Local energies of the spin-1 Ising J₁–J₂ chain with a field along x and a field along z

Each site n ∈ ℤ has a spin Sₙ of length 1 (ħ = 1), and

H = Σₙ [SᶻₙSᶻₙ₊₁ + SᶻₙSᶻₙ₊₂ − Sˣₙ − Sᶻₙ].

Bound the ground-state energy per site, e, by Barta's inequality with Jastrow functions.

Bounds are rounded outwards (lower ones down, upper ones and ⟨H⟩ up), but a fraction's decimal after ≈ is rounded to the nearest. Gaps come from the printed bounds.

No off-diagonal element in the z basis is positive. The ground state is then nonnegative, so for any ψ > 0, e is an average of the local energy Hψ/ψ per site over configurations, and at least its minimum. For spins of length s and z component m, put ψ = φ Π √binomial(2s, s + m). A step from m to m ± 1 then contributes s ∓ m in place of a square root. In patterns, +, 0 and − are m = 1, 0 and −1.

For φ = 1 the local energy is 0 on the repeated pattern +, −1 on 0, 2 on −, −2 on ++−, −5/3 on +0− and −1.75 on ++0−, and a search of all patterns finds nothing lower than −2.

For φ = Πₙ u^((Sᶻₙ)²), lowering Sᶻₙ multiplies φ by u^(−2Sᶻₙ + 1) (with the values before the move).

pattern | local energy | at u = 3/2
+ | 1 − u⁻¹ | 0.3333
0 | −u | −1.5000
− | 3 − u⁻¹ | 2.3333
+0 | −0.5(u⁻¹ + u) | −1.0833
++− | −1 − u⁻¹ | −1.6667
++0− | −0.75 − 0.75u⁻¹ − 0.25u | −1.6250
++−0+0− | −6/7 − (5/7)u⁻¹ − (2/7)u | −1.7619

Each piece of the local energy depends on at most three consecutive spins, so a configuration is a path through overlapping words, and the lowest is a cycle. The table shows a few, including the lowest from a search of them all, the pattern ++−0+0−, so e ≥ −37/21 ≈ −1.7619.

For φ = Πₙ u^(Sᶻₙ) v^((Sᶻₙ)²) w^(SᶻₙSᶻₙ₊₁), lowering Sᶻₙ multiplies φ by u⁻¹ v^(−2Sᶻₙ + 1) w^(−Sᶻₙ₋₁ − Sᶻₙ₊₁).

pattern | local energy | at u = 13/10, v = 11/7, w = 1/2
+ | 1 − u⁻¹v⁻¹w⁻² | −0.9580
0 | −0.5(u⁻¹v + uv) | −1.6258
− | 3 − uv⁻¹w⁻² | −0.3091
+0 | −0.5u⁻¹v⁻¹ − 0.25(u⁻¹vw⁻² + uvw²) | −1.5812
+00 | −1/3 − (1/3)(u⁻¹v⁻¹ + u⁻¹vw⁻¹ + uvw) | −1.6428
++−− | −1 − 0.5(u⁻¹v⁻¹ + uv⁻¹) | −1.6584
++−0+0− | −6/7 − (3/7)u⁻¹v⁻¹ − (1/7)(u⁻¹v + uv) − (2/7)uv⁻¹w | −1.6496

With words of three spins, the search finds no cycle below the pattern ++−−, so e ≥ −4743/2860 ≈ −1.6584.

For φ = Πₙ u^(Sᶻₙ) v^((Sᶻₙ)²) w^(SᶻₙSᶻₙ₊₁) t^(SᶻₙSᶻₙ₊₂), lowering Sᶻₙ multiplies φ by u⁻¹ v^(−2Sᶻₙ + 1) w^(−Sᶻₙ₋₁ − Sᶻₙ₊₁) t^(−Sᶻₙ₋₂ − Sᶻₙ₊₂).

pattern | local energy | at u = 16/11, v = 9/7, w = 13/16, t = 7/11
+ | 1 − u⁻¹v⁻¹w⁻²t⁻² | −1.0002
0 | −0.5(u⁻¹v + uv) | −1.3770
− | 3 − uv⁻¹w⁻²t⁻² | −1.2318
+0 | −0.5u⁻¹v⁻¹t⁻² − 0.25(u⁻¹vw⁻² + uvw²) | −1.3036
++− | −1 − (2/3)u⁻¹v⁻¹ − (1/3)uv⁻¹w²t² | −1.4573
+00− | −0.25 − 0.25(u⁻¹v⁻¹w + uv⁻¹w) − 0.125(u⁻¹vw⁻¹t² + u⁻¹vwt⁻² + uvw⁻¹t² + uvwt⁻²) | −1.4507
00−− | 0.75 − 0.25(u⁻¹vwt² + uvw⁻¹t⁻²) − 0.5uv⁻¹w⁻¹ | −1.4398
++00++− | −4/7 − (2/7)(u⁻¹v⁻¹w⁻¹t + u⁻¹v⁻¹t⁻¹) − (1/7)(u⁻¹vw⁻¹t⁻² + uv⁻¹w²t² + uvwt²) | −1.4461
++−0+0− | −6/7 − (2/7)(u⁻¹v⁻¹t + uv⁻¹wt²) − (1/7)(u⁻¹v⁻¹t² + u⁻¹vt⁻¹ + uvt) | −1.4601

With words of five spins, the search finds no cycle below the pattern ++−0+0−, so e ≥ −1.4601.

A matrix-product state of bond dimension 32 gives e ≤ −1.358. Each row below optimizes one factor for every product of z components of its type. The factors printed above were simplified, so a row of the same type can do better. A gap is the distance to −1.358 as a fraction of |e| ≈ 1.358.

products | factors | e ≥ | gap | some lowest patterns | ⟨H⟩ in ψ | time
one site | 2 | −1.757 | 29% | ++−0+0− | −1.000 | 0.01 s
pairs, distance ≤ 1 | 3 | −1.652 | 22% | 0, +00, ++−− | −0.646 | 0.02 s
pairs, distance ≤ 2 | 4 | −1.457 | 7.3% | ++−, 00−−, ++00++− | −1.301 | 0.03 s
pairs, distance ≤ 3 | 5 | −1.425 | 4.9% | −, ++−0+0−, ++0−++−0++− | −1.325 | 0.04 s
pairs, distance ≤ 4 | 6 | −1.421 | 4.6% | ++0−++−, ++−++−0, ++−0+0− | not computed | 0.2 s
degree ≤ 4, distance ≤ 2 | 14 | −1.428 | 5.2% | +, 0−, ++0 | −1.309 | 0.06 s
degree ≤ 4, distance ≤ 3 | 27 | −1.400 | 3.1% | 0−, ++−0+0−, 00−00−− | −1.332 | 0.6 s

So local energies and that state give −1.400 ≤ e ≤ −1.358. The lower bound comes from the optimized factors of the row “degree ≤ 4, distance ≤ 3”, by a separate certificate that is not printed. For comparison, locally translation-invariant density matrices on four spins give e ≥ −1.395 (0.2 s). Altogether, with those density matrices, −1.395 ≤ e ≤ −1.358.